Conserved strings in an Ising model with transverse fields on some sites on a tetrahedron

Each site has a spin ½ with Pauli matrices X, Y, Z, and a string is a product of these. Find the lowest eigenvalue E₀, and the next, of
  (a) H = −3Z₁Z₂ − 3Z₁Z₃ − 3Z₁Z₄ − 3Z₂Z₃ − 3Z₂Z₄ − 3Z₃Z₄ − X₄
  (b) H = 4Z₁Z₂ + 4Z₁Z₃ + 4Z₁Z₄ + 4Z₂Z₃ + 4Z₂Z₄ + 4Z₃Z₄ − 3X₁
  (c) H = −Z₁Z₂ − Z₁Z₃ − Z₁Z₄ − Z₂Z₃ − Z₂Z₄ − Z₃Z₄ − 3X₄
  (d) H = Z₁Z₂ + Z₁Z₃ + Z₁Z₄ + Z₂Z₃ + 4Z₂Z₄ + Z₃Z₄ − 2X₁

Lower bounds are rounded down. Percentages come from the rounded numbers as printed.

(a) A sum Σ aP of mutually anticommuting strings squares to Σ a², so it is at least −√(Σ a²). Splitting the terms into such groups,
  −X₄ − 3Z₁Z₄ ≥ −√(1 + 9) = −√10
  −3Z₁Z₂ − 3Z₁Z₃ − 3Z₂Z₃ − 3Z₂Z₄ − 3Z₃Z₄ ≥ −15 (term by term)
and E₀ ≥ −15 − √10 ≥ −18.1623.

The independent strings q₁ = Z₁Z₂ and q₂ = Z₁Z₃ commute with each other and with every term, so each can be set to ±1. Since Z₂Z₄ = q₁·Z₁Z₄, Z₃Z₄ = q₂·Z₁Z₄, Z₁Z₂ = q₁, Z₁Z₃ = q₂, Z₂Z₃ = q₁q₂,
  H = −3q₁ − 3q₂ − 3q₁q₂ + (−3 − 3q₁ − 3q₂)Z₁Z₄ − X₄.
Here Z₁Z₄ and X₄ anticommute. In a sector their sum is traceless, and gives a square root with either sign.

Each row is a sector. Its lowest level is the constant, if any, minus the length of each vector of coefficients.
q₁ q₂ | constant | coefficients of Z₁Z₄, X₄ | lowest level
+ + | −9 | (−9, −1) | −9 − √82 ≈ −18.055
+ − | 3 | (−3, −1) | 3 − √10 ≈ −0.162
− + | 3 | (−3, −1) | 3 − √10 ≈ −0.162
− − | 3 | (3, −1) | 3 − √10 ≈ −0.162

Each choice of the q's and of the roots' signs holds two states. So E₀ = −9 − √82 ≈ −18.0554, with two states. The next level is 3 − √10, and the gap is 12 − √10 + √82 ≈ 17.8931. The first bound was 0.59% too low.

(b) Grouping the terms,
  −3X₁ + 4Z₁Z₂ ≥ −√(9 + 16) = −5
  4Z₁Z₃ + 4Z₂Z₃ + 4Z₁Z₄ + 4Z₂Z₄ + 4Z₃Z₄ ≥ −20 (term by term)
and E₀ ≥ −25.

The independent strings q₁ = Z₂Z₃ and q₂ = Z₂Z₄ commute with each other and with every term, so each can be set to ±1. Since Z₁Z₃ = q₁·Z₁Z₂, Z₁Z₄ = q₂·Z₁Z₂, Z₂Z₃ = q₁, Z₂Z₄ = q₂, Z₃Z₄ = q₁q₂,
  H = 4q₁ + 4q₂ + 4q₁q₂ + (4 + 4q₁ + 4q₂)Z₁Z₂ − 3X₁.
Here Z₁Z₂ and X₁ anticommute. In a sector their sum is traceless, and gives a square root with either sign.

q₁ q₂ | constant | coefficients of Z₁Z₂, X₁ | lowest level
+ + | 12 | (12, −3) | 12 − 3√17 ≈ −0.369
+ − | −4 | (4, −3) | −9
− + | −4 | (4, −3) | −9
− − | −4 | (−4, −3) | −9

Each choice of the q's and of the roots' signs holds two states. So E₀ = −9, with six states. The next level is 12 − 3√17, and the gap is 21 − 3√17 ≈ 8.6307. The first bound was 178% too low.

(c) Grouping the terms,
  −3X₄ − Z₁Z₄ ≥ −√(9 + 1) = −√10
  −Z₁Z₂ − Z₁Z₃ − Z₂Z₃ − Z₂Z₄ − Z₃Z₄ ≥ −5 (term by term)
and E₀ ≥ −5 − √10 ≥ −8.1623.

The independent strings q₁ = Z₁Z₂ and q₂ = Z₁Z₃ commute with each other and with every term, so each can be set to ±1. Since Z₂Z₄ = q₁·Z₁Z₄, Z₃Z₄ = q₂·Z₁Z₄, Z₁Z₂ = q₁, Z₁Z₃ = q₂, Z₂Z₃ = q₁q₂,
  H = −q₁ − q₂ − q₁q₂ + (−1 − q₁ − q₂)Z₁Z₄ − 3X₄.
Here Z₁Z₄ and X₄ anticommute. In a sector their sum is traceless, and gives a square root with either sign.

q₁ q₂ | constant | coefficients of Z₁Z₄, X₄ | lowest level
+ + | −3 | (−3, −3) | −3 − 3√2 ≈ −7.243
+ − | 1 | (−1, −3) | 1 − √10 ≈ −2.162
− + | 1 | (−1, −3) | 1 − √10 ≈ −2.162
− − | 1 | (1, −3) | 1 − √10 ≈ −2.162

Each choice of the q's and of the roots' signs holds two states. So E₀ = −3 − 3√2 ≈ −7.2426, with two states. The next level is 1 − √10, and the gap is 4 + 3√2 − √10 ≈ 5.0804. The first bound was 13% too low.

(d) Grouping the terms,
  −2X₁ + Z₁Z₂ ≥ −√(4 + 1) = −√5
  Z₁Z₃ + Z₂Z₃ + Z₁Z₄ + 4Z₂Z₄ + Z₃Z₄ ≥ −8 (term by term)
and E₀ ≥ −8 − √5 ≥ −10.2361.

The independent strings q₁ = Z₂Z₃ and q₂ = Z₂Z₄ commute with each other and with every term, so each can be set to ±1. Since Z₁Z₃ = q₁·Z₁Z₂, Z₁Z₄ = q₂·Z₁Z₂, Z₂Z₃ = q₁, Z₂Z₄ = q₂, Z₃Z₄ = q₁q₂,
  H = q₁ + 4q₂ + q₁q₂ + (1 + q₁ + q₂)Z₁Z₂ − 2X₁.
Here Z₁Z₂ and X₁ anticommute. In a sector their sum is traceless, and gives a square root with either sign.

q₁ q₂ | constant | coefficients of Z₁Z₂, X₁ | lowest level
+ + | 6 | (3, −2) | 6 − √13 ≈ 2.394
+ − | −4 | (1, −2) | −4 − √5 ≈ −6.236
− + | 2 | (1, −2) | 2 − √5 ≈ −0.236
− − | −4 | (−1, −2) | −4 − √5 ≈ −6.236

Each choice of the q's and of the roots' signs holds two states. So E₀ = −4 − √5 ≈ −6.2361, with four states. The next level is −4 + √5, from a positive root in the row (+ −), and the gap is 2√5 ≈ 4.4721. The first bound was 64% too low.